CO¹³⁺ at a bond length of 0.2 in a magnetic field of 30: a two-sided bound from Temple's inequality, and the terms that raise the lower bound

An electron moves around two fixed nuclei on the z axis: A, of charge 8, at z = −0.1, and B, of charge 6, at z = 0.1. Its distances are a from A, b from B and ρ from the axis. A magnetic field of strength 30 is parallel to z. In the symmetric gauge, and with spin left out, it adds 30²/8 times the squared distance from the axis. E is the lowest level with angular momentum 0 about the z axis. In atomic units, without the constant Coulomb energy between A and B,
  H = −∇²/2 + V, with V = −8/a − 6/b + 225ρ²/2.
The task is to bound E from both sides, without a basis set. Proved bounds are rounded outwards at each step, starting from unrounded values. The window and the final percentages come from the printed energies, and a number after “at most” is rounded up.

Use the prolate spheroidal coordinates λ = 5(a + b) and μ = 5(a − b), and let p = λ² − μ², so that λ ≥ 1, −1 ≤ μ ≤ 1 and V = 9(1 − μ²)(λ² − 1)/8 − 140λ/p + 20μ/p. The lowest state is unique and has no nodes, so it is a function of λ and μ. With Δ = ∇²,
  |∇λ|² = 100(λ² − 1)/p, |∇μ|² = 100(1 − μ²)/p, ∇λ·∇μ = 0, Δλ = 200λ/p, Δμ = −200μ/p.

Let E₁ be the next level among states of this form, or the start of their continuum if there is none. On these states (H − E)(H − E₁) ≥ 0, as no level lies between. For a trial state with mean ⟨H⟩ < E₁ and variance σ² = ⟨H²⟩ − ⟨H⟩², that gives
  ⟨H⟩ − σ²/(E₁ − ⟨H⟩) ≤ E ≤ ⟨H⟩ (Temple's inequality).
E₁ may be replaced by a proved lower bound that is still above ⟨H⟩, but not by a variational estimate, which is too high. So first bound E₁ from below.

Share the kinetic energy between K = −κ∇²/2 − 8/a − 6/b and L = −η²∇²/2 + 225ρ²/2, with κ + η² = 1.
Take K first. Give the nuclei shares κ₁ and κ₂ of the kinetic energy, with κ₁ + κ₂ = κ. The two parts are hydrogen-like, with levels −32/(κ₁n²) and −18/(κ₂n²) for n ≥ 1. At the best split, these add up to −(8/n₁ + 6/n₂)²/(2κ). By Weyl's inequality, n₁ = n₂ = 1 bounds the lowest level, and n₁ = 2, n₂ = 1 the second. So its two lowest levels are at least K₀ = −98/κ and K₁ = −50/κ.
Now take L. This is an oscillator with frequencies 15η across the axis and 0 along it. Motion along the axis is free, so the spectrum is continuous from its lowest point. So its two lowest levels are at least L₀ = 15η and L₁ = 15η.
By Weyl's inequality, E₁ is at least K₁ + L₀ and at least K₀ + L₁. Scan η from 0 to 0.95 in steps of 0.05. Some of the results, including the best, are:
  η | K₁ + L₀ | K₀ + L₁
  0 | −50.0 | −98.0
  0.3 | −50.5 | −103.2
  0.6 | −69.2 | −144.2
  0.9 | −249.7 | −502.3
  0.15 | −49.0 | −98.1
The best is η = 0.15, which proves E₁ ≥ −49.0.

So use E₁ ≥ −49. Now take ψ = P exp(−S). For any function g,
  H(g exp(−S)) = (Wg + ∇S·∇g − Δg/2) exp(−S), with W = V + ΔS/2 − |∇S|²/2.
The variance is the mean square of Hψ/ψ − ⟨H⟩, the deviation of the local energy. Each round shows how much of it lies in a few regions, but chooses its term by scanning a fixed list of 20 terms for P and 5 for S. A constant in a denominator is tried at two values, and the better is used. Terms are ranked by the lower bound that they give. The best term, one of the next four, the one with the lowest ⟨H⟩ and a few drawn at random are shortlisted and optimized more thoroughly, and the best of them is kept. A large variational calculation, which is no part of the proof, is done first to set the regions and the constants, to measure gains and to judge when to stop.
The tables below are only computed. Those of the shortlists use unrounded values, and leave out near-ties with the best. For each state that is kept, P is optimized again after S is rounded, and ⟨H⟩ and σ² are enclosed by quadrature with rigorous error bounds.

Start with S = 1.1λ + 0.4μ and P = 1.
Then ⟨H⟩ ≈ −60.82 and σ² ≤ 169. Temple's correction is at most 169/11.8 ≤ 14.4, which proves −75.3 ≤ E ≤ −60.8.

Round 1. Of five regions, which may overlap, those with the most variance are:
  region | probability | share of σ² | mean deviation there
  a < 0.06 | 8% | 13% | −1
  b < 0.08 | 5% | 53% | −23
  μ > 0.7 | 6% | 55% | −27
With S = αλ + βμ, some shortlisted terms for P have these values of ∇S·∇g − Δg/2:
  g = μ²: (100(3μ² − 1) + 200β(μ − μ³))/p
  g = λ: (100α(λ² − 1) − 100λ)/p
  g = λ(1 − μ²)(λ² − 1): (100(3λ − 5λ³ − λμ² + 3λ³μ²) + 100α(1 − 4λ² − μ² + 3λ⁴ + 4λ²μ² − 3λ⁴μ²) + 200β(λμ − λ³μ − λμ³ + λ³μ³))/p
  g = λμ²: (100λ(2μ² − 1) + 200βλ(μ − μ³) + 100αμ²(λ² − 1))/p
With all the parameters optimized again for each shortlisted term:
  term | its coefficient | ⟨H⟩ | σ² | lower bound
  μ² in P | 0.22 | −61.468 | 15.1 | −62.68
  (1 − μ²)(λ² − 1) in S | 0.014 | −60.848 | 164 | −74.7
  λμ² in S | −0.17 | −61.467 | 29.5 | −63.83
  μ² in S | −0.19 | −61.458 | 16.0 | −62.74
  λ in P | −0.12 | −60.794 | 165 | −74.8
  λ(1 − μ²)(λ² − 1) in P | −0.0027 | −60.835 | 164 | −74.7
  λμ² in P | 0.20 | −61.498 | 24.6 | −63.47
Keep μ² in P, although λμ² in P gives a lower ⟨H⟩. Rounded, S = 1.06λ + 0.22μ and P = 1 + 0.21μ².
Then ⟨H⟩ ≈ −61.471 and σ² ≤ 15.2. Temple's correction is at most 15.2/12.4 ≤ 1.23, which proves −62.71 ≤ E ≤ −61.47.

Round 2. Of five regions, which may overlap, those with the most variance are:
  region | probability | share of σ² | mean deviation there
  b < 0.08 | 7% | 13% | 1.0
  λ > 2.88 | 10% | 53% | 6.4
  μ > 0.7 | 9% | 11% | −2.1
With S = αλ + βμ, some shortlisted terms for P have these values of ∇S·∇g − Δg/2:
  g = λ²: (100(1 − 3λ²) + 200α(λ³ − λ))/p
  g = μ/λ: (100μ/λ³ + 100αμ/λ² + 100β/λ + 100μ/λ − 100αμ − 100βμ²/λ)/p
  g = 1/(5 + λ − μ): (100(λ + μ)/(5 + λ − μ)² + 100α(1 − λ²)/(5 + λ − μ)² + 100β(1 − μ²)/(5 + λ − μ)² + 100(μ² − λ²)/(5 + λ − μ)³)/p
With all the parameters optimized again for each shortlisted term:
  term | its coefficient | ⟨H⟩ | σ² | lower bound
  λ² in P | −0.021 | −61.6045 | 3.76 | −61.903
  μ/λ in P | 0.021 | −61.4792 | 14.8 | −62.66
  1/(5 + λ − μ) in P | −2.4 | −61.4873 | 11.1 | −62.378
  (1 − μ²)(λ² − 1) in S | 0.023 | −61.5936 | 5.05 | −61.994
Keep λ² in P. Rounded, S = 0.99λ + 0.22μ and P = 1 + 0.22μ² − 0.022λ².
Then ⟨H⟩ ≈ −61.6042 and σ² ≤ 3.78. Temple's correction is at most 3.78/12.6 ≤ 0.300, which proves −61.905 ≤ E ≤ −61.604.

Round 3. Of five regions, which may overlap, those with the most variance are:
  region | probability | share of σ² | mean deviation there
  b < 0.08 | 8% | 26% | 1.5
  λ > 2.88 | 8% | 39% | 0.8
  μ > 0.7 | 10% | 18% | −0.7
With S = αλ + βμ, some shortlisted terms for P have these values of ∇S·∇g − Δg/2:
  g = λ³: (300(λ − 2λ³) + 300α(λ⁴ − λ²))/p
  g = λμ⁴: (300λ(3μ⁴ − 2μ²) + 400βλ(μ³ − μ⁵) + 100αμ⁴(λ² − 1))/p
  g = μ: (100β(1 − μ²) + 100μ)/p
  g = 1/(1 + λ): (100α(1 − λ²)/(1 + λ)² + 100λ/(1 + λ)² + 100(1 − λ²)/(1 + λ)³)/p
With all the parameters optimized again for each shortlisted term:
  term | its coefficient | ⟨H⟩ | σ² | lower bound
  (1 − μ²)(λ² − 1)/λ in P | −0.010 | −61.6134 | 3.39 | −61.882
  λ³ in P | 0.0038 | −61.6216 | 2.12 | −61.789
  λμ⁴ in P | 0.011 | −61.6092 | 3.16 | −61.860
  μ in P | −0.085 | −61.6143 | 2.71 | −61.829
  1/(1 + λ) in P | −0.20 | −61.6058 | 3.20 | −61.859
  λμ² in S | −0.030 | −61.6181 | 2.74 | −61.836
Keep λ³ in P. Rounded, S = 0.95λ + 0.22μ and P = 1 + 0.22μ² − 0.043λ² + 0.0037λ³.
Then ⟨H⟩ ≈ −61.6216 and σ² ≤ 2.15. Temple's correction is at most 2.15/12.6 ≤ 0.171, which proves −61.793 ≤ E ≤ −61.621.

Round 4. Of five regions, which may overlap, those with the most variance are:
  region | probability | share of σ² | mean deviation there
  b < 0.08 | 8% | 40% | 1.7
  λ > 2.88 | 8% | 21% | −0.1
  μ > 0.7 | 10% | 26% | −0.2
With S = αλ + βμ, some shortlisted terms for P have these values of ∇S·∇g − Δg/2:
  g = μ³: (300(2μ³ − μ) + 300β(μ² − μ⁴))/p
With all the parameters optimized again for each shortlisted term:
  term | its coefficient | ⟨H⟩ | σ² | lower bound
  1/(5 + λ − μ) in P | −1.0 | −61.6170 | 1.93 | −61.770
  μ in P | −0.079 | −61.6294 | 1.11 | −61.718
  λμ⁴ in P | 0.0094 | −61.6245 | 1.65 | −61.755
  μ³ in P | 0.017 | −61.6283 | 1.21 | −61.724
Keep μ in P. Rounded, S = 0.95λ + 0.17μ and P = 1 + 0.22μ² − 0.044λ² + 0.0037λ³ − 0.076μ.
Then ⟨H⟩ ≈ −61.62874 and σ² ≤ 1.15. Temple's correction is at most 1.15/12.6 ≤ 0.0913, which proves −61.7201 ≤ E ≤ −61.6287.

Round 5. Of five regions, which may overlap, those with the most variance are:
  region | probability | share of σ² | mean deviation there
  b < 0.08 | 7% | 22% | 0.7
  λ > 2.88 | 8% | 41% | −0.7
  μ > 0.7 | 9% | 38% | −0.7
With S = αλ + βμ, some shortlisted terms for P have these values of ∇S·∇g − Δg/2:
  g = μ⁵: (500(3μ⁵ − 2μ³) + 500β(μ⁴ − μ⁶))/p
  g = μ⁶: (300(7μ⁶ − 5μ⁴) + 600β(μ⁵ − μ⁷))/p
With all the parameters optimized again for each shortlisted term:
  term | its coefficient | ⟨H⟩ | σ² | lower bound
  μ/λ in P | no gain (meaning under about 1% of what is left to gain)
  μ⁴ in S | −0.0085 | −61.62819 | 0.737 | −61.6865
  (1 − μ²)(λ² − 1) in S | 0.0069 | −61.63518 | 0.727 | −61.6927
  μ⁵ in P | no gain
  λμ⁴ in P | 0.012 | −61.63296 | 0.423 | −61.6665
  μ⁶ in P | 0.0067 | −61.62887 | 0.725 | −61.6863
Keep λμ⁴ in P, although (1 − μ²)(λ² − 1) in S gives a lower ⟨H⟩. Rounded, S = 0.954λ + 0.16μ and P = 1 + 0.208μ² − 0.043λ² + 0.0036λ³ − 0.09μ + 0.012λμ⁴.
Then ⟨H⟩ ≈ −61.63271 and σ² ≤ 0.429. Temple's correction is at most 0.429/12.6 ≤ 0.0341, which proves −61.6669 ≤ E ≤ −61.6327.
Only five rounds were planned, so stop here.

The window is 0.034 wide, at most 4.5×10⁻⁴ of the binding energy below the continuum at 15. The large variational calculation gives E ≈ −61.6380 and E₁ ≤ −25.7 (computed). So 85% of the window lies below E, and a better bound on E₁ could cut Temple's correction by at most 65%.